Projected repulsion in Ar¹⁴⁺ at spin 2

In atomic units and in the continuum, four electrons around a fixed charge 18 have H = Σ (pᵢ²/2 − 18/rᵢ) + Σ 1/rᵢⱼ, with six pairs. Bound the lowest energy E with 4 spins up and 0 down.

Final and intermediate bounds are rounded outwards (lower ones down, upper ones up). Gaps come from the printed bounds.

1. Bare shells. Without repulsion, E ≥ −162·(1 + 3/4) = −283.5, and the next bare level is 45/2 higher.

2. One projection. By convexity and Σ rᵢⱼ² ≤ 4Σ rᵢ², the repulsion V is at least 6^(3/2)/√(4Σ rᵢ²). For nuclear charge Z, Z²⟨r²⟩ is 3, 42 and 30 in 1s, 2s and 2p, so the bare ground states have Z²⟨Σ rᵢ²⟩ ≤ 3 + 42 + 2·30 = 105. By Cauchy–Schwarz, V is at least their projector times a credit of 1/max⟨1/V⟩ (Bazley), which lifts them and leaves the next level in place. The credit is at least 18·6^(3/2)/√(4·105) ≥ 12.90, so E ≥ −567/2 + min(12.90, 45/2) = −270.6.

3. Projections pair by pair. By Cauchy–Schwarz, 1/r₁₂ is at least the inverse of r₁₂'s matrix on the pair states with n ≤ 2, and zero on the rest. All pairs are triplets. In each block of spin, angular momentum and parity, the elements of Zr₁₂ between the configurations named are at most, in magnitude,
³S (1s2s): [6.27]
³Pᵉ (2p²): [7.22]
³Pᵒ (1s2p, 2s2p): [5.39, 0.57; 0.57, 8.91]
Each matrix is below the diagonal of its row sums, whose largest values are 6.27 for 1s2s, 5.96 for 1s2p, 9.48 for 2s2p and 7.22 for 2p². Inverting, each such pair repels by at least Z over that number.

4. Occupation numbers. The pairs repel by at least 2.870 (1s2s), 3.020 (1s2p), 1.898 (2s2p) and 2.493 (2p²). Any electron outside n ≤ 2 has at least −18 and is given no repulsion. So H is at least a function of the 1s, 2s and 2p occupations, and E is at least its minimum over those that the spins allow. The four lowest of the 15 choices are
1s¹ 2s¹ 2p²: −162 − 3·(81/2) + 2.870 + 2·3.020 + 2·1.898 + 2.493 ≥ −268.31
1s¹ 2p³: −162 − 3·(81/2) + 3·3.020 + 3·2.493 ≥ −266.97
1s¹ 2s¹ 2p¹ with 1 at n ≥ 3: −162 − 2·(81/2) − 18 + 2.870 + 3.020 + 1.898 ≥ −253.22
1s¹ 2p² with 1 at n ≥ 3: −162 − 2·(81/2) − 18 + 2·3.020 + 2.493 ≥ −252.47
So E ≥ −268.31.

5. A determinant's repulsion. Fill 1s 2s 2p₁ 2p₀ with spin up, all hydrogenic with charge ζ. In Slater integrals, ⟨V⟩ is
2F⁰(1s,2p) + F⁰(1s,2s) + F⁰(2p,2p) + 2F⁰(2p,2s) − 0.2F²(2p,2p) − G⁰(1s,2s) − (2/3)G¹(1s,2p) − (2/3)G¹(2p,2s),
or ζ times 2(59/243) + 17/81 + 93/512 + 2·(83/512) − 0.2·(45/512) − 16/729 − (2/3)(112/2187) − (2/3)(45/512) ≤ 1.06908.

6. The upper bound. ⟨H⟩ ≤ (7/8)ζ² − 30.43092ζ, and ζ ≈ 17.39 gives E ≤ −30.43092²/(7/2) ≤ −264.58.

Result: −268.31 ≤ E ≤ −264.58. Relative to the trial energy's rise above step 1, 18.92, the gaps are 31.8% (one projection) and 19.7% (pair projections).

Second case. Projected repulsion in Cr²⁰⁺ at spin 2. Four electrons around a fixed charge 24 have H = Σ (pᵢ²/2 − 24/rᵢ) + Σ 1/rᵢⱼ, with six pairs.

1. Bare shells. Without repulsion, E ≥ −288·(1 + 3/4) = −504, and the next bare level is 40 higher.

2. One projection. The credit is at least 24·6^(3/2)/√(4·105) ≥ 17.21, so E ≥ −504 + min(17.21, 40) = −486.79.

3. Projections pair by pair. As in the last case.

4. Occupation numbers. The pairs repel by at least 3.827 (1s2s), 4.026 (1s2p), 2.531 (2s2p) and 3.324 (2p²). Any electron outside n ≤ 2 has at least −32 and is given no repulsion. The four lowest of the 15 choices are
1s¹ 2s¹ 2p²: −288 − 3·72 + 3.827 + 2·4.026 + 2·2.531 + 3.324 ≥ −483.74
1s¹ 2p³: −288 − 3·72 + 3·4.026 + 3·3.324 = −481.95
1s¹ 2s¹ 2p¹ with 1 at n ≥ 3: −288 − 2·72 − 32 + 3.827 + 4.026 + 2.531 ≥ −453.62
1s¹ 2p² with 1 at n ≥ 3: −288 − 2·72 − 32 + 2·4.026 + 3.324 ≥ −452.63
So E ≥ −483.74.

5. A determinant's repulsion. As in the last case.

6. The upper bound. ⟨H⟩ ≤ (7/8)ζ² − 40.93092ζ, and ζ ≈ 23.39 gives E ≤ −40.93092²/(7/2) ≤ −478.66.

Result: −483.74 ≤ E ≤ −478.66. Relative to the trial energy's rise above step 1, 25.34, the gaps are 32.1% (one projection) and 20.0% (pair projections).

Third case. Projected repulsion in Ga²⁷⁺ at spin 2. Four electrons around a fixed charge 31 have H = Σ (pᵢ²/2 − 31/rᵢ) + Σ 1/rᵢⱼ, with six pairs.

1. Bare shells. Without repulsion, E ≥ −(961/2)·(1 + 3/4) = −6727/8 ≥ −840.88, and the next bare level is 4805/72 higher.

2. One projection. The credit is at least 31·6^(3/2)/√(4·105) ≥ 22.23, so E ≥ −6727/8 + min(22.23, 4805/72) ≥ −818.65.

3. Projections pair by pair. As in the last case.

4. Occupation numbers. The pairs repel by at least 4.944 (1s2s), 5.201 (1s2p), 3.270 (2s2p) and 4.293 (2p²). Any electron outside n ≤ 2 has at least −961/18 and is given no repulsion. The four lowest of the 15 choices are
1s¹ 2s¹ 2p²: −961/2 − 3·(961/8) + 4.944 + 2·5.201 + 2·3.270 + 4.293 ≥ −814.70
1s¹ 2p³: −961/2 − 3·(961/8) + 3·5.201 + 3·4.293 ≥ −812.40
1s¹ 2s¹ 2p¹ with 1 at n ≥ 3: −961/2 − 2·(961/8) − 961/18 + 4.944 + 5.201 + 3.270 ≥ −760.73
1s¹ 2p² with 1 at n ≥ 3: −961/2 − 2·(961/8) − 961/18 + 2·5.201 + 4.293 ≥ −759.45
So E ≥ −814.70.

5. A determinant's repulsion. As in the last case.

6. The upper bound. ⟨H⟩ ≤ (7/8)ζ² − 53.18092ζ, and ζ ≈ 30.39 gives E ≤ −53.18092²/(7/2) ≤ −808.06.

Result: −814.70 ≤ E ≤ −808.06. Relative to the trial energy's rise above step 1, 32.82, the gaps are 32.3% (one projection) and 20.2% (pair projections).